H in a magnetic field of 1 and in a tube of radius 5, odd in z: finding a lower bound with a short, complete proof

An electron moves at distance r from a charge 1 fixed at the origin, and at distance ρ from the z axis. A magnetic field of strength 1 is parallel to z. In the symmetric gauge, and with spin left out, it adds 1²/8 times the squared distance from the axis. A hard wall confines it to ρ ≤ 5. E is the lowest level with angular momentum 0 about the z axis that is odd in z. In atomic units
  H = −∇²/2 + V, with V = ρ²/8 − 1/r.
A large variational calculation gives E ≈ 0.240016 (computed). The task is to prove a lower bound without a basis set.

The configurations are 0 ≤ ρ ≤ r with ρ ≤ 5. The lowest state is unique and has no nodes beyond those that its symmetry forces, so it is χ times a function of r and ρ, where χ = z. As ∇²χ = 0, ∇²(χf) = χΔf, where Δf = ∇²f + 2∇χ·∇f/χ. Then
  |∇r|² = 1, |∇ρ|² = 1, ∇r·∇ρ = ρ/r, Δr = 4/r, Δρ = 1/ρ.

The local energy of φ = χ exp(−S) is
  W = Hφ/φ = V + ΔS/2 − |∇S|²/2.
For any state ψ of this form, integration by parts gives ⟨ψ|H − W|ψ⟩ = ∫|∇ψ − ψ∇φ/φ|²/2 ≥ 0, so E ≥ inf W (Barta's inequality). Here S must be finite inside the region. It may have cusps, but no kink across a surface, which would add a delta function to W. To be checked by hand, the proof must be short, so allow at most 25 terms in the numerator of W minus a constant, as one fraction in r and ρ. Limits are for ε → 0⁺. Proved bounds are rounded outwards.

A beam search adds simple terms to S one at a time, within that limit, with constants sized from the variational calculation. At each step it keeps up to three forms of S, judged by their gap to the computed E and the length of the numerator, and in all it tries about 60. The steps below retrace the start of the winning form, and show in hindsight that all but the last fall short of the final bound. Each new term is compared with others that are picked afterwards, from those that do clearly worse, or from the best few of those that are too long for the search.

Start with S = αr + β ln(25 − ρ²), for which
  W = (2α − 1)/r − α²/2 + ρ²/8 − 2β/(25 − ρ²) + 2αβρ²/(r(25 − ρ²)) − 2(β² + β)ρ²/(25 − ρ²)².
A search over simple configurations finds a few that bound inf W from above.
  At r = 5 − ε, ρ = 5 − ε (at the wall, perpendicular to the axis), ε²W tends to C₁ = −β²/2 − β/2, which must not be negative.
  At r = ε, ρ = 0 (at the origin, along the axis), εW tends to C₂ = 2α − 1, which must not be negative.
  At r = 1/ε, ρ = 0 (far away, along the axis), W tends to W₁ = −α²/2 − 2β/25.
So inf W ≤ W₁ + C₁/5 + C₂/3 = −α²/2 − β²/10 + 2α/3 − 9β/50 − 1/3 = −271/9000 − (3α − 2)²/18 − (10β + 9)²/1000. Whatever the coefficients, that is at most −0.03.

Some candidates for a term γf, with all the coefficients optimized (computed):
  f | terms in the numerator | best γ | inf W
  rρ² | 15 | no gain (meaning under about 1% of what is left to gain)
  ρ⁴/(20 + r²) | 51 | no gain
  ρ² | 8 | 0.13 | 0.150
  ρ²/(2 + ρ) | 21 | 0.41 | 0.136
The winning form has f = ρ², for which Δf = 4, so that S = αr + β ln(25 − ρ²) + γρ².
The winning form has two more terms, ρ²/r and ρ⁴/r, which raise inf W to about 0.220 (computed). But no short proof is found beyond this step, so stop here.
This step's optimum has α ≈ 0.563, β ≈ −0.486 and γ ≈ 0.135. To leave room to round the coefficients, aim for E ≥ 0.14. No short proof of that is found, so settle for E ≥ 0.12. The best bound proved along the way is E ≥ 0.14, with S = 11r/20 − ln(25 − ρ²)/10 + 3ρ²/20, but its proof is not short enough to check by hand.

Round the coefficients to fractions one at a time, optimizing the rest again. Repeat with larger denominators, and keep the shortest proof found. With S = 11r/20 − 11 ln(25 − ρ²)/20 + ρ²/8,
  ∂S/∂r = 11/20
  ∂S/∂ρ = ρ/4 + 11ρ/(10(25 − ρ²)) = ρ(147 − 5ρ²)/(20(25 − ρ²))
  ΔS = 11/(5r) + 1/2 + 11/(5(25 − ρ²)) + 11ρ²/(5(25 − ρ²)²)
Multiply W − 0.12 by D = 800r(25 − ρ²)², which is positive, one part at a time:
  D(V − 0.12) = −500000 − 60000r + 40000ρ² + 67300rρ² − 800ρ⁴ − 5096rρ⁴ + 100rρ⁶
  DΔS/2 = 550000 + 147000r − 44000ρ² − 10000rρ² + 880ρ⁴ + 200rρ⁴
  D|∇S|²/2 = 121r(25 − ρ²)² + 22ρ²(147 − 5ρ²)(25 − ρ²) + rρ²(147 − 5ρ²)²
    = 75625r + 80850ρ² + 15559rρ² − 5984ρ⁴ − 1349rρ⁴ + 110ρ⁶ + 25rρ⁶
  N = D(W − 0.12) = 50000 + 11375r − 84850ρ² + 41741rρ² + 6064ρ⁴ − 3547rρ⁴ − 110ρ⁶ + 75rρ⁶
Put r = 5 − 5v + w and ρ = 5 − 5v, with 0 ≤ v ≤ 1 and w ≥ 0. Then
  N = 49500 − 1908500v + 9900w + 22693500v² − 250800vw − 80237000v³ + 5320400v²w + 127665000v⁴ − 14570000v³w − 101650000v⁵ + 15361250v⁴w + 39296875v⁶ − 7031250v⁵w − 5859375v⁷ + 1171875v⁶w
    = 125N₁ + 25wN₂
  N₁ = 396 − 15268v + 181548v² − 641896v³ + 1021320v⁴ − 813200v⁵ + 314375v⁶ − 46875v⁷
    = (1 − v)²(3 − 55v + 68v²)²(44 + 5v²) + 3700v³(1 − 2v²)²(1 − v) + 200v²(1 − 2v²)² + v(1 − v)³(90 + 2700v + 13440v² + 9935v³ + 25221v⁴)/3 + 14v + 5v² + 18v³ + 61v⁴/3 + 167v⁷/3 + 87v⁸
  N₂ = 396 − 10032v + 212816v² − 582800v³ + 614450v⁴ − 281250v⁵ + 46875v⁶
    = 352(1 − 14v + 13v²)² + 2326v⁶(1 − v) + 80674v²(1 − v)³ + 2(1 − v)⁴(22 + 26850v² + 1163v³) + 34v² + 268v⁵ + 153v⁶
In the final forms, every term is a product of squares and of factors that are nonnegative in the allowed ranges, so W ≥ 0.12 everywhere, and E ≥ 0.12.